Making a bootstrap see the offset charge of a circuit of four Josephson junctions on three islands

Superconducting islands 1, 2 and 3 and the ground, 0, are joined by the junctions 1–0, 1–2 (flux phase π), 2–0 (area 0.75) and 3–0. A junction of the default area, 1, has capacitance C and Josephson energy 0.25, in units of e²/2C. A further capacitance C joins each of 1–2 and 2–3. H = 4(n − g)ᵀc⁻¹(n − g) + V, where c is the capacitance matrix in units of C, nⱼ = −i ∂/∂φⱼ counts Cooper pairs, with no cut-off, the offset charges are g = (0.1, 0, 0.5), and
  V = −0.25 cos φ₁ − 0.1875 cos φ₂ − 0.25 cos φ₃ + 0.25 cos(φ₁ − φ₂).
Bound the ground energy E₀.

Bounds, including those on the charging energy, ε and the shift, are rounded outwards (lower ones down, upper ones up). Gaps and percentages come from the printed numbers.

Here c = [3, −2, 0; −2, 3.75, −1; 0, −1, 2], so the charging energy at g = 0 is (52n₁² + 64n₁n₂ + 32n₁n₃ + 48n₂² + 48n₂n₃ + 58n₃²)/23. With the offsets it is (2600n₁² + 3200n₁n₂ + 1600n₁n₃ + 2400n₂² + 2400n₂n₃ + 2900n₃² − 1320n₁ − 1520n₂ − 3060n₃ + 831)/1150. With uⱼ = exp(iφⱼ), n − g has the same commutators as n, so squares alone can't prove more than the ground energy at g = 0. But charges are integers, which makes each of these products P nonnegative:
  n₁(n₁ − 1), n₂(n₂ − 1), n₃(n₃ − 1), (n₁ + n₂)(n₁ + n₂ − 1), (n₁ + n₃)(n₁ + n₃ − 1), (n₂ + n₃)(n₂ + n₃ − 1), (n₁ − n₃)(n₁ − n₃ + 1), (n₁ − n₂)(n₁ − n₂ − 1), (n₂ − n₃)(n₂ − n₃ + 1), (n₁ + n₂ + n₃)(n₁ + n₂ + n₃ − 1)

Subtracting
  0.1n₁(n₁ − 1) + 1.5n₃(n₃ − 1) + 0.2(n₂ + n₃)(n₂ + n₃ − 1) + 0.4(n₁ + n₂ + n₃)(n₁ + n₂ + n₃ − 1)
leaves the charging energy (2025n₁² + 2280n₁n₂ + 680n₁n₃ + 1710n₂² + 1020n₂n₃ + 485n₃² − 745n₁ − 830n₂ − 645n₃ + 831)/1150, which is at least 0.5255 for all real n. Its offset can only raise the energy, so E₀ ≥ 0.5255 + min ε, where ε is the local energy of any exp F under (405n₁² + 456n₁n₂ + 136n₁n₃ + 342n₂² + 204n₂n₃ + 97n₃²)/230 + V. Take
  F = 0.12 cos φ₁ + 0.1 cos φ₂ + 0.36 cos φ₃ − 0.15 cos(φ₁ − φ₂)
  ∂₁F = −0.12 sin φ₁ + 0.15 sin(φ₁ − φ₂)
  ∂₂F = −0.1 sin φ₂ − 0.15 sin(φ₁ − φ₂)
  ∂₃F = −0.36 sin φ₃
  ε = (−283707 − 143800 cos φ₁ − 114780 cos φ₂ − 451600 cos φ₃ + 58320 cos 2φ₁ + 54720 cos(φ₁ + φ₂) + 58752 cos(φ₁ + φ₃) − 58752 cos(φ₁ − φ₃) + 222280 cos(φ₁ − φ₂) + 34200 cos 2φ₂ + 73440 cos(φ₂ + φ₃) − 73440 cos(φ₂ − φ₃) + 125712 cos 2φ₃ − 63720 cos(2φ₁ − φ₂) + 36720 cos(φ₁ − φ₂ + φ₃) − 36720 cos(φ₁ − φ₂ − φ₃) − 34200 cos(φ₁ − 2φ₂) + 65475 cos(2φ₁ − 2φ₂))/4600000
A sum of squares proves ε ≥ −0.2, so E₀ ≥ 0.3255. On the charge states (−1, 0, 1), (−1, 1, 1), (0, −1, 1), (0, 0, 0), (0, 0, 1), (1, −1, 1),
  H = [2991/1150, −0.09375, 0.125, 0, −0.125, 0; −0.09375, 3071/1150, 0, 0, 0.125, 0; 0.125, 0, 2191/1150, 0, −0.09375, −0.125; 0, 0, 0, 831/1150, −0.125, 0; −0.125, 0.125, −0.09375, −0.125, 671/1150, 0.125; 0, 0, −0.125, 0, 0.125, 1871/1150],
and the vector (0.05, −0.05, 0.05, 0.53, 1, −0.1) gives E₀ ≤ 0.487.

Level L imposes ⟨O†O⟩ ≥ 0 on products of up to L of V's exponentials, or up to L − 1 and one charge, and ⟨O†PO⟩ ≥ 0 on products of up to L − 1. The duals are checked exactly. The gap is the distance to the best upper bound, relative to the shift E₀(g) − E₀(0) ≈ 0.516.

L | free moments | lower bound without P | with P | gap | seconds
1 | 38 | −0.10 | 0.36 | 0.21 | 0.06
2 | 340 | −0.05008 | 0.46516 | 0.0016 | 8

A trial state with all |nⱼ| ≤ 9 gives E₀ ≤ 0.46599. At g = 0, the last bound without P and a similar trial state put E₀(0) in [−0.05008, −0.04990], so the shift lies in [0.51506, 0.51607]. At level 2 the heaviest term with P is about 1.3 O†PO, with P = n₃(n₃ − 1) and O ≈ 1 + 0.1u₂, rounded to tenths and without any smaller terms.

kept at level 2 (selected cases) | lower bound | part of the full gain
no P | −0.0501 | 0%
only ⟨P⟩ ≥ 0 | 0.4260 | 92.4%
only single islands' P | 0.4161 | 90.5%
only P = n₁(n₁ − 1) | −0.0375 | 2.4%
only P = n₂(n₂ − 1) | −0.0501 | 0%
only P = n₃(n₃ − 1) | 0.4024 | 87.8%
only P = (n₁ + n₂)(n₁ + n₂ − 1) | −0.0359 | 2.8%
only P = (n₁ + n₃)(n₁ + n₃ − 1) | 0.0718 | 23.7%
only P = (n₂ + n₃)(n₂ + n₃ − 1) | 0.1675 | 42.2%
only P = (n₁ + n₂ + n₃)(n₁ + n₂ + n₃ − 1) | 0.1730 | 43.3%
everything | 0.4651 | 100%

The last optimum without P has ⟨n⟩ = g, and its least ⟨P⟩ is ⟨n₃(n₃ − 1)⟩ = −0.25, which no integer charge allows.

As the first offset varies:

g₁ | E₀, from level 2 and a trial state
0 | [0.46109, 0.46179]
0.2 | [0.48730, 0.48821]
0.3 | [0.5400, 0.5412]
0.4 | [0.6285, 0.6299]